Three lower bounds compared for a quartic-plus-sextic potential in three dimensions

(a) A particle in three dimensions has H = −∇² + V with V = r⁶/20 + r⁴ (ħ²/2m = 1). E₀ is its lowest energy with angular momentum ℓ = 1. Bound E₀ by a solvable potential, by a factorization and by Temple's inequality.
(b) As in (a), with V = r⁶ + r⁴.

Bounds are rounded outwards (lower ones down, upper ones up), and energy variances are rounded up. Gaps, percentages and ratios of misses come from the rounded numbers as printed.

(a) Writing ψ = rYf(r), with Y a spherical harmonic, makes f a radial function in 5 dimensions, with ∇²f = f″ + 4f′/r and weight r⁴.

The harmonic potential V₀ = 25r²/9 has levels eₙ = (5/3)(4n + 5). Since
  V − V₀ + 73/40 = r⁶/20 + r⁴ − 25r²/9 + 73/40 = (r² − 4/3)²(r²/20 + 15/19) + (98/285)(r² − 31/28)² ≥ 0
min–max gives E₀ ≥ 25/3 − 73/40 = 781/120.

For real W(r), integrating ‖f′ + Wf‖² by parts gives H = A†A + U, with A = d/dr + W and U = V + div W − W², where div W = W′ + 4W/r (it is enough to treat f that vanish near r = 0). As A†A ≥ 0, E₀ ≥ inf U, and a number lies under U if the difference can be written with no negative term. With W = br² + a, U = r⁶/20 + (1 − b²)r⁴ − 2abr² + 6br − a² + 4a/r, and inf U is largest near a = 0.691 and b = 1.12. For W = 11r²/10 + 18/25,
  div W = 33r/5 + 72/(25r) and W² = 121r⁴/100 + 198r²/125 + 324/625
  U = r⁶/20 − 21r⁴/100 − 198r²/125 + 33r/5 − 324/625 + 72/(25r)
  r(U − 18029/2500) = r⁷/20 − 21r⁵/100 − 198r³/125 + 33r²/5 − 773r/100 + 72/25 = (r − 1)²[(r − 3/2)²(r³/20 + r²/4 + 231r/400 + 5399/9600) + (3721/9600)(r − 249/122)²] + 3r³/500 ≥ 0
so E₀ ≥ 18029/2500 > 7.211.

Let E₁ be the next level in this sector. The harmonic potential V₀ = 4r² has levels eₙ = 2(4n + 5). Since
  V − V₀ + 4 = r⁶/20 + r⁴ − 4r² + 4 = (r² − 2)² + r⁶/20 ≥ 0
min–max gives E₁ ≥ 18 − 4 = 14. If E₁ ≥ ρ, then (H − E₀)(H − ρ) ≥ 0, so a state of mean energy η < ρ and variance σ² gives Temple's bounds η − σ²/(ρ − η) ≤ E₀ ≤ η.

For f = φ = e^(−r²), (H − 10)f = (r⁶/20 + r⁴ − 4r²)φ. Averaging over the normalized φ², ⟨rⁿ⁺²⟩/⟨rⁿ⟩ = (n + 5)/4, so ⟨r²⟩ = 5/4, ⟨r⁴⟩ = 35/16, ⟨r⁶⟩ = 315/64, ⟨r⁸⟩ = 3465/256, ⟨r¹⁰⟩ = 45045/1024 and ⟨r¹²⟩ = 675675/4096. Then
  (f, (H − 10)f) = ⟨r⁶/20 + r⁴ − 4r²⟩ = 63/256 + 35/16 − 5 = −657/256
  ‖(H − 10)f‖² = ⟨r¹²/400 + r¹⁰/10 + 3r⁸/5 − 8r⁶ + 16r⁴⟩ = 27027/65536 + 9009/2048 + 2079/256 − 315/8 + 35 = 560819/65536
so η = 10 − 657/256 = 1903/256 and σ² = 560819/65536 − (657/256)² < 1.98. Thus E₀ ≥ 1903/256 − 1.98/(14 − 1903/256) > 7.132.

So 7.211 ≤ E₀ ≤ 7.434, a gap of 3.0% of the height above the bottom of the well. Numerically (uncertified) E₀ ≈ 7.3485. On the same scale the lower bounds 6.508, 7.211 and 7.132 miss it by 11%, 1.9% and 2.9%, and the upper by 1.2%. Here the factorization comes 0.2165/0.1375 ≈ 1.6 times closer than Temple's inequality.

(b) The harmonic potential V₀ = 25r²/4 has levels eₙ = (5/2)(4n + 5). Since
  V − V₀ + 22/5 = r⁶ + r⁴ − 25r²/4 + 22/5 = r²(r² − 1)² + 3(r² − 29/24)² + 19/960 ≥ 0
min–max gives E₀ ≥ 25/2 − 22/5 = 81/10.

With W = br³ + ar, U = (1 − b²)r⁶ + (1 − 2ab)r⁴ + (7b − a²)r² + 5a, and inf U is largest near a = 1.90 and b = 0.651. For W = 13r³/20 + 19r/10,
  div W = 91r²/20 + 19/2 and W² = 169r⁶/400 + 247r⁴/100 + 361r²/100
  U = 231r⁶/400 − 147r⁴/100 + 47r²/50 + 19/2
  U − 19/2 = 231r⁶/400 − 147r⁴/100 + 47r²/50 = (231/400)r²(r² − 14/11)² + r²/220 ≥ 0
so E₀ ≥ 19/2 = 9.5.

The harmonic potential V₀ = 9r² has levels eₙ = 3(4n + 5). Since
  V − V₀ + 8 = r⁶ + r⁴ − 9r² + 8 = r²(r² − 3/2)² + 4(r² − 45/32)² + 23/256 ≥ 0
min–max gives E₁ ≥ 27 − 8 = 19.

For f = φ = e^(−3r²/2), (H − 15)f = (r⁶ + r⁴ − 9r²)φ. Averaging over the normalized φ², ⟨rⁿ⁺²⟩/⟨rⁿ⟩ = (n + 5)/6, so ⟨r²⟩ = 5/6, ⟨r⁴⟩ = 35/36, ⟨r⁶⟩ = 35/24, ⟨r⁸⟩ = 385/144, ⟨r¹⁰⟩ = 5005/864 and ⟨r¹²⟩ = 25025/1728. Then
  (f, (H − 15)f) = ⟨r⁶ + r⁴ − 9r²⟩ = 35/24 + 35/36 − 15/2 = −365/72
  ‖(H − 15)f‖² = ⟨r¹² + 2r¹⁰ − 17r⁸ − 18r⁶ + 81r⁴⟩ = 25025/1728 + 5005/432 − 6545/144 − 105/4 + 315/4 = 19075/576
so η = 15 − 365/72 = 715/72 and σ² = 19075/576 − (365/72)² < 7.42. Thus E₀ ≥ 715/72 − 7.42/(19 − 715/72) > 9.11.

So 9.50 ≤ E₀ ≤ 9.94, a gap of 4.5% of the height above the bottom of the well. Numerically (uncertified) E₀ ≈ 9.673. On the same scale the lower bounds 8.10, 9.50 and 9.11 miss it by 16%, 1.8% and 5.8%, and the upper by 2.8%. Here the factorization comes 0.563/0.173 ≈ 3.3 times closer than Temple's inequality.